Heat-bath dynamics of the paths of a 3-state Markov chain

A doubly infinite sequence of the letters a, b, c is a stationary Markov chain, whose transition matrix is [[4,1,1], [2,3,1], [2,2,2]]/6. At rate 1 each site is redrawn given all the others. Bound the generator's gap Δ in equilibrium.

All bounds are rounded outwards (lower ones down, upper ones up). The percentage width comes from the printed bounds, as does the percentage after “at least”, which is rounded down.

Minus the generator is H = Σhᵢ, with projectors hᵢ = 1 − (conditional average over site i). In each context, with a dot for that site, the odds of a:b:c are
8:1:1 in a·a
4:3:2 in a·b
4:1:2 in a·c
4:3:1 in b·a
2:9:2 in b·b
2:3:2 in b·c
2:1:1 in c·a
1:3:2 in c·b
1:1:2 in c·c

Path coupling gives Δ ≥ κ if a one-site difference between two copies always heals faster, by κ, than it spreads. The difference heals at rate 1, and spreads at the total variation by which it shifts a neighbour's law. When the site beyond is a, b, c, that is:
difference | left | right | worst total
a/b | 16/45, 9/26, 1/3 | 3/10, 14/39, 2/7 | 418/585
a/c | 8/35, 3/14, 1/4 | 3/10, 5/18, 9/28 | 4/7
b/c | 4/21, 24/91, 1/4 | 1/8, 5/26, 3/14 | 87/182
So κ = 1 − 418/585 = 167/585.

H² is H plus anticommutators, and only nearby ones can be negative. They obey {hᵢ,hⱼ} ≥ −c(hᵢ + hⱼ), with c the largest canonical correlation below 1 between the two sites, given the rest. The leading cases, one for each nonzero value:
context | joint weights | c²
a··a | [[32,4,4], [4,3,1], [4,2,2]] | 700x² − 78x + 1 = 0, x = (39 + √821)/700
a··b | [[16,12,8], [2,9,2], [2,6,4]] | 49140x² − 5987x + 96 = 0, x = 0.103
a··c | [[16,4,8], [2,3,2], [2,2,4]] | 41160x² − 4921x + 96 = 0, x = 0.0950
b··a | [[16,2,2], [12,9,3], [4,2,2]] | 14560x² − 1704x + 27 = 0, x = 0.0981
b··b | [[8,6,4], [6,27,6], [2,6,4]] | 56784x² − 7547x + 144 = 0, x = 0.110
b··c | [[8,2,4], [6,9,6], [2,2,4]] | 142688x² − 18291x + 432 = 0, x = 0.0970
c··a | [[8,1,1], [4,3,1], [4,2,2]] | (40x − 1)(32x − 3) = 0, x = 3/32
c··b | [[4,3,2], [2,9,2], [2,6,4]] | 312x² − 41x + 1 = 0, x = (41 + √433)/624
c··c | [[4,1,2], [2,3,2], [2,2,4]] | 784x² − 105x + 3 = 0, x = (15 + √33)/224
So c ≤ 0.332: H² ≥ (1 − 2c)H gives Δ ≥ 0.336.

The transfer matrix on a, b, c is [[4,1,1], [2,3,1], [2,2,2]]/6. From (6x − 1)(3x − 1)(x − 1) = 0 its top eigenvalue is 1, with left vector (5, 3, 2) and right (1, 1, 1). So P(aa) = 1/3, P(ab) = 1/12, P(ac) = 1/12, P(ba) = 1/10, P(bb) = 3/20, P(bc) = 1/20, P(ca) = 1/15, P(cb) = 1/15, P(cc) = 1/15.

Upper bounds. A test function Σₓe^(ikx)uₓ gives Δ ≤ f/S, its Dirichlet form over its variance, per site. Below, [w] is 1 where the string w occurs and 0 elsewhere. For u = [a] − [b] at k = 0, f sums probability × rate × |change|² over one direction of each move that contributes: a(b→a)a 1/36 × 4/5 × 4; a(b→a)b 1/24 × 4/9 × 4; a(b→a)c 1/72 × 4/7 × 4; a(c→a)a 1/36 × 4/5 × 1; a(c→a)b 1/36 × 4/9 × 1; a(c→a)c 1/36 × 4/7 × 1; a(c→b)a 1/36 × 1/10 × 1; a(c→b)b 1/36 × 1/3 × 1; a(c→b)c 1/36 × 1/7 × 1; b(b→a)a 1/20 × 1/2 × 4; b(b→a)b 3/40 × 2/13 × 4; b(b→a)c 1/40 × 2/7 × 4; b(c→a)a 1/60 × 1/2 × 1; b(c→a)b 1/60 × 2/13 × 1; b(c→a)c 1/60 × 2/7 × 1; b(c→b)a 1/60 × 3/8 × 1; b(c→b)b 1/60 × 9/13 × 1; b(c→b)c 1/60 × 3/7 × 1; c(b→a)a 1/45 × 1/2 × 4; c(b→a)b 1/30 × 1/6 × 4; c(b→a)c 1/90 × 1/4 × 4; c(c→a)a 1/45 × 1/2 × 1; c(c→a)b 1/45 × 1/6 × 1; c(c→a)c 1/45 × 1/4 × 1; c(c→b)a 1/45 × 1/4 × 1; c(c→b)b 1/45 × 1/2 × 1; c(c→b)c 1/45 × 1/4 × 1. S is the Fourier sum of the covariances at all distances. The best few distinct bounds from each length of string, with k the best multiple of π/2 or π/3 for each u:
u | mean | covariance at distance 0, 1, … | k | S | f | Δ ≤
[a] | 1/2 | 1/4, 1/12, 1/36 | 0 | 1/2 | 0.1983 | 0.397
[b] | 3/10 | 21/100, 3/50, 11/600 | 0 | 48/125 | 0.175 | 0.456
[a] − [b] | 1/5 | 19/25, 13/50, 79/900 | 0 | 193/125 | 0.597 | 0.387
[a] − [c] | 3/10 | 61/100, 4/25, 83/1800 | 0 | 133/125 | 0.521 | 0.490
[aa] | 1/3 | 2/9, 1/9, 1/27 | 0 | 5/9 | 1633/5670 | 0.519
[bb] | 3/20 | 51/400, 21/400, 3/200 | 0 | 69/250 | 0.1823 | 0.661
[aaa] | 2/9 | 14/81, 8/81, 4/81 | 0 | 14/27 | 2851/8505 | 0.647
[bbb] | 3/40 | 111/1600, 51/1600, 21/1600 | 0 | 681/4000 | 0.1488 | 0.875
Optimizing u on 2, 3, 4, 5 sites (6, 18, 54, 162 parameters, 0.1 s) gives Δ ≤ 0.3821, 0.3820, 0.3820, 0.3820 at k = 0.

Lower bounds. Let εₘ be the least nonzero level of m consecutive terms with the worst fixed boundary. Terms more than 1 apart commute, so their products are ≥ 0, and ‖h‖ ≤ 1. Squaring the block and adding its translates, as Knabe did, then gives Δ ≥ (mεₘ − 1)/(m − 1). Gosset and Mozgunov's weights j(m + 1 − j) on the terms give (35/32)(ε₅ − 1/7) at m = 5. A semidefinite program also finds a γ for which H² − γH splits into positive m-term pieces and positive distant products, so Δ ≥ γ.
m | largest matrix | εₘ ≥ | that boundary | Knabe | Gosset–Mozgunov | unknowns in the program | γ | seconds
2 | 9 | 0.6686 | b…b | 0.3372 | 0.3372 | 27 | 0.3784 | 0.04
3 | 27 | 0.5442 | b…b | 0.3163 | 0.339 | 324 | 0.3809 | 0.1
4 | 81 | 0.4860 | b…b | 0.314 | 0.340 | – | not run | 0.02
5 | 243 | 0.4543 | b…b | 0.317 | 0.340 | – | not run | 0.2

So 0.3809 ≤ Δ ≤ 0.3820, a width of 0.29% of the upper bound. The level ε₅ exceeds Δ by at least 18%.